Handy–Bessis bounds for the potential −1/r + r⁴ (three dimensions, ℓ = 1)

A particle in three dimensions has H = ½p² + V(r), with V = −1/r + r⁴ and ħ = m = 1. Its angular momentum is ℓ = 1. Bound the lowest level of this sector, E₀.

Bounds, including derived ones, are rounded outwards (lower ones down, upper ones up). Widths come from the printed numbers.

The reduced radial function u obeys −0.5u″ + Uu = Eu, with U = r⁻² − r⁻¹ + r⁴, and vanishes at the origin like r². The lowest state has no node, so μₜ = ∫rᵗ Gu dr, with G = r², are the moments of a positive measure. For a test function Gh, (H − E)Gh = GR with
  R = −0.5h″ − 2r⁻¹h′ + (r⁴ − r⁻¹ − E)h.
At E = E₀, ∫GRu dr = 0. Taking h = rᵗ gives
  μₜ₊₄ − Eμₜ − μₜ₋₁ − 0.5t(t + 3)μₜ₋₂ = 0
With μ₀ = 1, in terms of E, μ₁, μ₋₁, μ₂ and μ₃,
  μ₄ = E + μ₋₁
  μ₅ = 1 + Eμ₁ + 2μ₋₁
  μ₆ = 5 + μ₁ + Eμ₂
  μ₇ = 9μ₁ + μ₂ + Eμ₃

Their Hankel matrix must be positive, also when weighted by r⁻¹. For instance,
  μ₂μ₄ − μ₃² = Eμ₂ + μ₂μ₋₁ − μ₃² ≥ 0
  μ₃μ₅ − μ₄² = −E² + μ₃ − 2Eμ₋₁ + Eμ₁μ₃ + 2μ₃μ₋₁ − μ₋₁² ≥ 0
Where that fails, some h has R > 0, which the integral above forbids at E₀. At E = 2.4,
  h = r² − 3.7r + 3.6
  h′ = 2r − 3.7
  h″ = 2
  R = r⁶ − 3.7r⁵ + 3.6r⁴ − 2.4r² + 7.88r − 9.94 + 3.8r⁻¹
R is positive for r > 0, with minimum 0.10 at r ≈ 0.812. As h > 0 too, the local energy E + R/h exceeds E, and E₀ > 2.4 (Barta).
At E = 4,
  h = r⁴ − 5r³ + 7r² + 0.5r − 4.86
  h′ = 4r³ − 15r² + 14r + 0.5
  h″ = 12r² − 30r + 14
  R = r⁸ − 5r⁷ + 7r⁶ + 0.5r⁵ − 8.86r⁴ + 19r³ − 37r² + 36r − 16.06 + 3.86r⁻¹
R is positive for r > 0, with minimum 0.039 at r ≈ 1.27. Here h changes sign at r ≈ 1.69. Kept only where h < 0, so that hR < 0, the test function is a trial state of energy below E, so E₀ < 4.
The table has the best bounds found as more moments are used, each with an exactly checked h. Diagonalization guides the search for E. The interval's width is relative to the first excitation energy in this sector, E₁ − E₀ ≈ 5.60.

moments up to | matrix size | E₀ | width | seconds
r⁴ | 3 | none | — | 0.02
r⁶ | 4 | ≥ 2.6 | — | 0.03
r⁸ | 5 | [2.7, 3.75] | 0.19 | 0.04
r¹⁰ | 6 | [3.24, 3.46] | 0.039 | 0.04
r¹² | 7 | [3.292, 3.334] | 0.0075 | 0.05
r¹⁴ | 8 | [3.3126, 3.3207] | 0.0014 | 0.07
r¹⁶ | 9 | [3.3154, 3.3170] | 2.9×10⁻⁴ | 0.08
r²⁰ | 11 | [3.316221, 3.316266] | 8.0×10⁻⁶ | 0.2
r²⁴ | 13 | [3.3162408, 3.3162423] | 2.7×10⁻⁷ | 0.2

With moments up to r¹⁰: without the matrix weighted by r⁻¹, only E₀ ≥ 2.7 is found. Any positive factor may multiply both the measure and the test function, which changes the recursion. With moments up to r¹⁰, and factors scaled to the diagonalized state's size:

factor | E₀ | width
exp(−r) | [3.26, 3.42] | 0.029
exp(−3r) | [3.23, 3.42] | 0.034
exp(−7r) | [3.12, 3.69] | 0.10
exp(−0.5r²) | [3.289, 3.339] | 0.0089
exp(−1.3r²) | [3.3146, 3.329] | 0.0026
exp(−3r²) | [−11.8, 3.73] | 2.8

With the factor exp(−1.3r²),
  R = −0.5h″ + (2.6r − 2r⁻¹)h′ + (r⁴ − 3.38r² + 6.5 − r⁻¹ − E)h
  μₜ₊₄ − 3.38μₜ₊₂ + [1.3(2t + 5) − E]μₜ − μₜ₋₁ − 0.5t(t + 3)μₜ₋₂ = 0
At E = 3.2,
  h = r⁴ − 7r³ + 15r² − 11r + 13
  h′ = 4r³ − 21r² + 30r − 11
  h″ = 12r² − 42r + 30
  R = r⁸ − 7r⁷ + 11.62r⁶ + 12.66r⁵ − 24r⁴ − 41.52r³ + 76.56r² − 16.9r − 21.1 + 9r⁻¹
R is positive for r > 0, with minimum 0.19 at r ≈ 1.13. Also h > 0, so E₀ > 3.2.
At E = 3.335,
  h = r⁴ − 4.8r² + 4.16r − 10.2
  h′ = 4r³ − 9.6r + 4.16
  h″ = 12r² − 9.6
  R = r⁸ − 8.18r⁶ + 4.16r⁵ + 19.589r⁴ − 15.0608r³ − 19.676r² + 28.7824r − 12.443 + 1.88r⁻¹
R is positive for r > 0, with minimum 0.025 at r ≈ 0.886. Here h changes sign at r ≈ 2.23, so E₀ < 3.335.

moments up to | E₀ with this factor | width | seconds
r⁴ | none | — | 0.01
r⁶ | [2.86, 3.9] | 0.19 | 0.03
r⁸ | [3.24, 3.330] | 0.016 | 0.04
r¹⁰ | [3.3146, 3.329] | 0.0026 | 0.05
r¹² | [3.3152, 3.3169] | 3.0×10⁻⁴ | 0.05
r¹⁴ | [3.31610, 3.31631] | 3.8×10⁻⁵ | 0.07
r¹⁶ | [3.3162372, 3.316264] | 4.8×10⁻⁶ | 0.08
r²⁰ | [3.31624127, 3.31624166] | 7.0×10⁻⁸ | 0.1

Perturbation theory about the Coulomb potential −6/r, whose lowest state is r² exp(−3r), multiplies that state by 1 + h₁ + h₂ + …, with
  h₁ = (2025r − 210r² − 140r³ − 90r⁴ − 54r⁵)/810
  h₂ = (253877925r² − 44648800r³ − 20339550r⁴ − 8215830r⁵ − 2592450r⁶ + 5956740r⁷ + 2355885r⁸ + 782460r⁹ + 183708r¹⁰)/82668600
Its partial sums, of the terms as rounded, compare with the best bounds on E₀ as follows.

order | energy term | sum | (sum − nearer bound)/(E₁ − E₀)
0 and 1 | 116/27 ≈ 4.296 | 4.296 | 0.17
2 | ≈ −2.855 | 1.441 | −0.33
3 | ≈ 32.695 | 34.136 | 5.5
4 | ≈ −1356.314 | −1322.178 | −240

Let E* be the lowest level for ℓ = 2. With test functions r³ exp(−1.3r²) h,
  R = −0.5h″ + (2.6r − 3r⁻¹)h′ + (r⁴ − 3.38r² + 9.1 − r⁻¹ − E)h
  μₜ₊₄ − 3.38μₜ₊₂ + [1.3(2t + 7) − E]μₜ − μₜ₋₁ − 0.5t(t + 5)μₜ₋₂ = 0
  μ₄ = −9.1 + E + μ₋₁ + 3.38μ₂
  μ₅ = 1 − 11.7μ₁ + Eμ₁ + 3μ₋₁ + 3.38μ₃
  μ₆ = (−59395 + 8450E + 2500μ₁ + 8450μ₋₁ − 7189μ₂ + 2500Eμ₂)/2500
At E = 5.77,
  h = r⁴ − 6r³ + 11r² − 7.4r + 7.3
  h′ = 4r³ − 18r² + 22r − 7.4
  h″ = 12r² − 36r + 22
  R = r⁸ − 6r⁷ + 7.62r⁶ + 12.88r⁵ − 16.15r⁴ − 42.768r³ + 57.156r² + 17.118r − 45.291 + 14.9r⁻¹
R is positive for r > 0, with minimum 0.030 at r ≈ 1.33. Also h > 0, so E* > 5.77.
At E = 5.92,
  h = r⁴ + 5r³ − 15r² + 8.7r − 26.4
  h′ = 4r³ + 15r² − 30r + 8.7
  h″ = 12r² + 30r − 30
  R = r⁸ + 5r⁷ − 18.38r⁶ − 8.2r⁵ + 37.88r⁴ + 24.494r³ − 59.468r² + 5.286r + 12.348 + 0.3r⁻¹
R is positive for r > 0, with minimum 0.15 at r ≈ 1.60. Here h changes sign at r ≈ 2.25, so E* < 5.92.
Moments up to r²⁰ put E* in [5.86735736, 5.86735783], and E* − E₀ in [2.55111570, 2.55111656].